Ground state of 6 particles with the Yukawa repulsion exp(−r)/r on a ring torus

6 identical classical particles lie on the torus (ρ − 2)² + z² = 1 (ρ is the distance from the z axis). Each of the 15 pairs adds v = exp(−r)/r, with r the straight-line distance. Enclose the lowest energy E₀ over all configurations.

Bounds are rounded outwards (lower ones down, upper ones up). Gaps come from the printed bounds.

The tangent in r² at r = 4.65 gives v ≥ 0.0078651 − 0.00026866r² (rounded outwards). All points lie in a ball of squared radius 9, so Σ_pairs r² ≤ 324, and E₀ ≥ 0.0309. A regular 6-gon at ρ = 3 has the distances 3, 5.196, 6. Unrounded, they give v = 0.0165957, 0.00106576, 0.000413125, so E₀ ≤ 0.10721.

The best of 600 numerical descents (point group D3d), with its particles grouped by place on the meridian, and with distances and energies from the unrounded positions:
particles | ρ | z | azimuths φ (°) | nearest r | Σv within
3 | 2.838 | 0.545 | 0 120 240 | 3.041 | 0.0044711
3 | 2.838 | −0.545 | 60 180 300 | 3.041 | 0.0044711
Pairs between rows add 0.0959454. The total, verified and rounded up, gives E₀ ≤ 0.104888.

Let K(x, x′) = Σ_m K_m(s, s′) cos m(φ − φ′), s being the place on the meridian. If each K_m is a positive semidefinite form in a few functions of s, then Σ_ij K, with i = j included, is a sum of squares. Subtracting it and sharing the one-body terms among the pairs gives E₀ ≥ 15 min [v − 2K(x, x′) + W(x) + W(x′)] with W = −K(x, x)/5. With functions adapted to the trial configuration above, a semidefinite program picks K at sampled positions, and the minimum is then bounded rigorously on small cells that cover all positions. Its dual, the relaxed optimum, is a pair distribution that no configuration need have. The table gives its (uncertified) particle count and mean z in zones cut midway between the rows above, omitting zones with under 0.01 and merging neighbours whose means nearly coincide. Gaps are relative to 6a|v′(a)| = 0.381, with a = 3.04 the median nearest distance.
functions for m = 0, 1, … | relaxed optimum | lower bound | gap | seconds
3 1 | 6 at ≈0 | 0.0306 | 19% | 3.8
4 2 1 | 6 at −0.01 | 0.0682 | 9.6% | 5.0
5 3 2 1 1 | 3 at 0.55, 3 at −0.55 | 0.104851 | 0.0097% | 6.8

Most of the best kernel's gap of 3.7×10⁻⁵ is lost in passing from sampled positions to whole cells.

In all, 0.104851 ≤ E₀ ≤ 0.104888, a gap of 0.0097% against the tangent's 19%.